Heat-bath dynamics of the paths of a 3-state Markov chain

A doubly infinite sequence of the letters a, b, c is a stationary Markov chain, whose transition matrix is [[3,2,0], [2,2,1], [1,2,2]]/5. At rate 1 each site is redrawn given all the others. Bound the generator's gap Δ in equilibrium.

All bounds are rounded outwards (lower ones down, upper ones up). The percentage width comes from the printed bounds, as does the percentage after “at least”, which is rounded down.

Minus the generator is H = Σhᵢ, with projectors hᵢ = 1 − (conditional average over site i). In each context, with a dot for that site, the odds of a:b:c are
9:4:0 in a·a
3:2:0 in a·b
6:4:1 in b·a
2:2:1 in b·b
0:1:1 in b·c
3:4:2 in c·a
1:2:2 in c·b
0:1:2 in c·c
Elsewhere its value is forced.
The moves connect all fillings of 2 or more sites, so only constants are invariant.

Path coupling gives Δ ≥ κ if a one-site difference between two copies always heals faster, by κ, than it spreads. The same update rule extends to forbidden configurations, so the copies may pass through those. The difference heals at rate 1, and spreads at the total variation by which it shifts a neighbour's law. When the site beyond is a, b, c, that is:
difference | left | right | worst total
a/b | 6/65, 8/55, 8/45 | 21/143, 1/5, 1/2 | 61/90
a/c | 9/13, 6/11, 4/9 | 14/39, 2/5, 2/3 | 53/39
b/c | 3/5, 2/5, 4/15 | 7/33, 1/5, 1/6 | 134/165
So κ = 1 − 53/39 = −14/39, which fails.

H² is H plus anticommutators, and only nearby ones can be negative. They obey {hᵢ,hⱼ} ≥ −c(hᵢ + hⱼ), with c the largest canonical correlation below 1 between the two sites, given the rest. The leading cases, one for each nonzero value:
context | joint weights | c²
a··a | [[27,12,0], [12,8,2], [0,0,0]] | 0.0681
a··b | [[9,6,0], [4,4,2], [0,0,0]] | 9/65
a··c | [[0,3,0], [0,2,2], [0,0,0]] | 6²/(3·4·5·2) = 3/10
b··a | [[18,8,0], [12,8,2], [3,4,2]] | 0.120
b··b | [[6,4,0], [4,4,2], [1,2,2]] | 21/110
b··c | [[0,2,0], [0,2,2], [0,1,2]] | 1/4
c··a | [[9,4,0], [12,8,2], [6,8,4]] | 79/715
c··b | [[3,2,0], [4,4,2], [2,4,4]] | 7/45
c··c | [[0,1,0], [0,2,2], [0,2,4]] | 13/90
So c ≤ 0.548: H² ≥ (1 − 2c)H has coefficient −0.096 and fails.

The transfer matrix on a, b, c is [[3,2,0], [2,2,1], [1,2,2]]/5. From x(5x − 2)(x − 1) = 0 its top eigenvalue is 1, with left vector (7, 6, 2) and right (1, 1, 1). So P(aa) = 7/25, P(ab) = 14/75, P(ba) = 4/25, P(bb) = 4/25, P(bc) = 2/25, P(ca) = 2/75, P(cb) = 4/75, P(cc) = 4/75.

Upper bounds. A test function Σₓe^(ikx)uₓ gives Δ ≤ f/S, its Dirichlet form over its variance, per site. Below, [w] is 1 where the string w occurs and 0 elsewhere. For u = [a] − [c] at k = 0, f sums probability × rate × |change|² over one direction of each move that contributes: (c→b)b 4/75 × 2/5 × 1; a(b→a)a 28/375 × 9/13 × 1; a(b→a)b 28/375 × 3/5 × 1; b(b→a)a 8/125 × 6/11 × 1; b(b→a)b 8/125 × 2/5 × 1; b(c→a)a 2/125 × 6/11 × 4; b(c→a)b 4/125 × 2/5 × 4; b(c→b)a 2/125 × 4/11 × 1; b(c→b)c 4/125 × 1/2 × 1; c(b→a)a 8/375 × 1/3 × 1; c(b→a)b 8/375 × 1/5 × 1; c(c→a)a 4/375 × 1/3 × 4; c(c→a)b 8/375 × 1/5 × 4; c(c→b)a 4/375 × 4/9 × 1; c(c→b)c 8/375 × 1/3 × 1. S is the Fourier sum of the covariances at all distances, and both come from unrounded values. The best few distinct bounds from each length of string, with k the best multiple of π/2 or π/3 for each u:
u | mean | covariance at distance 0, 1, … | k | S | f | Δ ≤
[a] | 7/15 | 56/225, 14/225, 28/1125 | 0 | 308/675 | 0.198 | 0.434
[c] | 2/15 | 26/225, 8/225, 16/1125 | 0 | 158/675 | 0.0844 | 0.361
[a] − [b] | 1/15 | 194/225, 4/45, 8/225 | 0 | 782/675 | 0.758 | 0.655
[a] − [c] | 1/3 | 22/45, 44/225, 88/1125 | 0 | 154/135 | 0.341 | 0.299
[aa] | 7/25 | 126/625, 56/625, 14/625 | 0 | 854/1875 | 0.306 | 0.672
[cc] | 4/75 | 284/5625, 104/5625, 32/5625 | 0 | 1796/16875 | 1106/16875 | 553/898
[aaa] | 21/125 | 0.140, 0.0726, 504/15625 | 0 | 1176/3125 | 0.3345 | 0.889
[ccc] | 8/375 | 0.0209, 0.00808, 0.00296 | 0 | 776/16875 | 3484/84375 | 871/970
Optimizing u on 2, 3, 4, 5, 6 sites (5, 13, 34, 89, 233 parameters, 0.2 s) gives Δ ≤ 0.2837, 0.2802, 0.2797, 0.2796, 0.2795 at k = 0.

Lower bounds. Let εₘ be the least nonzero level of m consecutive terms with the worst fixed boundary. Terms more than 1 apart commute, so their products are ≥ 0, and ‖h‖ ≤ 1. Squaring the block and adding its translates, as Knabe did, then gives Δ ≥ (mεₘ − 1)/(m − 1). Gosset and Mozgunov's weights j(m + 1 − j) on the terms give (28/27)(ε₆ − 3/28) at m = 6. A semidefinite program also finds a γ for which H² − γH splits into positive m-term pieces and positive distant products, so Δ ≥ γ.
m | largest matrix | εₘ ≥ | that boundary | Knabe | Gosset–Mozgunov | unknowns in the program | γ | seconds
2 | 8 | 0.4522 | a…c | none | none | 16 | 0.205 | 0.04
3 | 21 | 0.3800 | b…c | 0.07 | 1/9 | 155 | 0.258 | 0.06
4 | 55 | 0.3334 | b…c | 0.1112 | 0.158 | 1180 | 0.2742 | 0.7
5 | 144 | 0.3116 | b…c | 0.1395 | 0.184 | 8394 | 0.2777 | 85
6 | 377 | 0.3001 | b…c | 0.160 | 0.200 | – | not run | 0.5

So 0.2777 ≤ Δ ≤ 0.2795, a width of 0.64% of the upper bound. The level ε₆ exceeds Δ by at least 7.3%.